How a Zeeman field on C2 polarizes the rest of maleimide

Maleimide, C₄H₃NO₂, is the planar ring NH–C(O)–CH–CH–C(O), numbered 1 to 5 in that order, with O6 on C2 and O7 on C5. The ring atoms lie on a circle in the yz plane, with z pointing from its centre to N1 and numbers increasing from +z towards +y, and outside bonds are radial. Its bonds, and their symmetric copies, are N1–C2 = 1.40, C2–C3 = 1.50, C3–C4 = 1.35, C2–O6 = 1.21, N–H = 1.01 and C–H = 1.09 Å. Ĥ is the Coulomb Hamiltonian of 8 π electrons (42 more are frozen) in 7 orbitals: π₁² π₂² π₃² π₄² of Hartree–Fock (RHF) in cc-pVDZ, and the 3 virtual π combinations closest to the STO-3G space. Its rounded integrals define a finite-basis problem, not the continuum one. Energies are in Eh, with totals counted from E(RHF) = −357.433 Eh. The Fock levels are π₁ −0.644 (30% on N1), π₂ −0.551 (31% each on O6 and O7), π₃ −0.433 (54% on N1), π₄ −0.422 (42% each on C3 and C4), π₅ 0.111 (21% each on C3 and C4), π₆ 0.313 (30% each on C2 and C5) and π₇ 0.340 (28% each on C3 and C4). Percentages are uncertified weights of orbitals on atoms and, below, of vectors in excitations i → a of the RHF determinant (only the largest are listed).

ψ is the lowest of 254 ¹A₁ states (in C₂v), with energy E₀. Let O_b be the π spin S_z on atom b, in Löwdin-orthogonalized projections of the valence STO-3G functions. Adding −εO_a to Ĥ, where a is C2, changes ⟨O_b⟩ by εR_b to first order. Bound R_b, first when b is O7. Bounds are rounded outwards. Widths are taken from the printed bounds; other table entries, intermediate steps and diagnostics use unrounded values.

As an exception, the self-response's ratio to the uncoupled one comes from the printed numbers. Its range is rounded outwards.

R_b = 2⟨f|K⁻¹|g⟩, where K = Ĥ − E₀, and f and g are O_aψ and O_bψ, both triplets. An untimed diagonalization, then verified, supplies ψ and the gap in K ⪰ Δ for each symmetry in which f has a part:
symmetry | states | lowest state | Δ | f consists of | ‖f‖ | ‖g‖ | ⟨f, g⟩
³A₁ | 288 | 54% π₂ → π₅ | 0.272 | 43% π₁ → π₆ and 24% π₂ → π₅ | 0.2724 | 0.2595 | −0.06
³B₂ | 300 | 78% π₄ → π₅ | 0.185 | 43% π₂ → π₆ and 23% π₁ → π₇ | 0.2713 | 0.273 | 0.0597

For any x and y, with residuals r = f − Kx and s = g − Ky, J = ⟨f, y⟩ + ⟨x, s⟩ is off by ⟨r|K⁻¹|s⟩. As ‖2K⁻¹ − 1/Δ‖ ≤ 1/Δ, R_b lies in 2J + (⟨r, s⟩ ± ‖r‖‖s‖)/Δ, summed over symmetries (Barnsley–Robinson). With x = y = 0 this is (−0.05995 ± 0.2724×0.2595)/0.272 + (0.05974 ± 0.2713×0.2730)/0.185 ≈ [−0.56, 0.77]. Taking x = f/ω, with f's mean excitation energy ω = 0.385 and 0.389, and y likewise, gives 0.0096 + (−0.004516 ± 0.1050×0.05822)/0.272 + (0.005213 ± 0.09748×0.08962)/0.185 ≈ [−0.05, 0.10]. Later rows make J stationary in larger spaces: the span of O_cψ over all atoms c, or excitations of the determinant. Widths are relative to the uncertified R_b = 0.0219.
x and y | dimension | ms | 2J | centre shift | ± | R_b | relative width | R_a
x = y = 0 | 0 | 4 | 0 | 0.103 | 0.66 | [−0.56, 0.77] | 6070% | [0.00, 1.35]
x ∝ f, y ∝ g | 2 | 5 | 0.01 | 0.012 | 0.07 | [−0.05, 0.10] | 685% | [0.76, 0.95]
span of all O_cψ | 6 | 6 | 0.0221 | 0.0034 | 0.0264 | [−0.001, 0.052] | 242% | [0.848, 0.893]
singles | 12 | 9 | 0.012 | 0.094 | 0.464 | [−0.36, 0.57] | 4250% | [0.69, 1.50]
up to doubles | 96 | 6 | 0.008 | 0.1 | 0.444 | [−0.34, 0.56] | 4110% | [0.70, 1.48]
up to triples | 312 | 9 | 0.0215 | 0.0062 | 0.0282 | [−0.001, 0.056] | 260% | [0.858, 0.907]
up to quadruples | 510 | 13 | 0.0215 | 0.0058 | 0.0215 | [0.005, 0.049] | 201% | [0.860, 0.898]
up to quintuples | 582 | 16 | 0.0219186 | 0.0000044 | 0.0000158 | [0.021907, 0.021939] | 0.15% | [0.863848, 0.863902]

Pooling the symmetries, with one gap and total norms, would make the doubles' interval 1.2 times as wide. The 6 vectors made from the correlated ψ give an interval 17 times narrower than the 96 excitations of the determinant.

For all atoms, beside the uncertified sum over uncoupled RHF orbitals:
b | bonds from C2 | ⟨f, g⟩ | uncoupled | x ∝ f, y ∝ g | span of all O_cψ | up to quintuples | first of all the trial spaces to fix the sign
C2 | 0 | 0.1478 | 0.277 | [0.76, 0.95] | [0.848, 0.893] | [0.863848, 0.863902] | x ∝ f, y ∝ g
N1 | 1 | −0.0211 | −0.040 | [−0.077, −0.035] | [−0.058, −0.041] | [−0.049148, −0.049123] | x ∝ f, y ∝ g
C3 | 1 | −0.0101 | −0.008 | [−0.19, 0.04] | [−0.112, −0.022] | [−0.064754, −0.064743] | span of all O_cψ
O6 | 1 | −0.1197 | −0.218 | [−0.92, −0.77] | [−0.882, −0.828] | [−0.849759, −0.849726] | x ∝ f, y ∝ g
C4 | 2 | 0.0027 | −0.004 | [−0.04, 0.19] | [0.028, 0.118] | [0.070491, 0.070501] | span of all O_cψ
C5 | 2 | 0.0006 | 0.001 | [−0.10, 0.09] | [−0.020, 0.025] | [0.007306, 0.007359] | up to quintuples
O7 | 3 | −0.0002 | −0.008 | [−0.05, 0.10] | [−0.001, 0.052] | [0.021907, 0.021939] | up to quadruples

Alternation of the sign with the number of bonds provably fails at O7. The uncoupled estimate has the wrong sign at C4 and O7. By the best bounds on R_a, the self-response is 3.11 to 3.12 times the uncoupled one.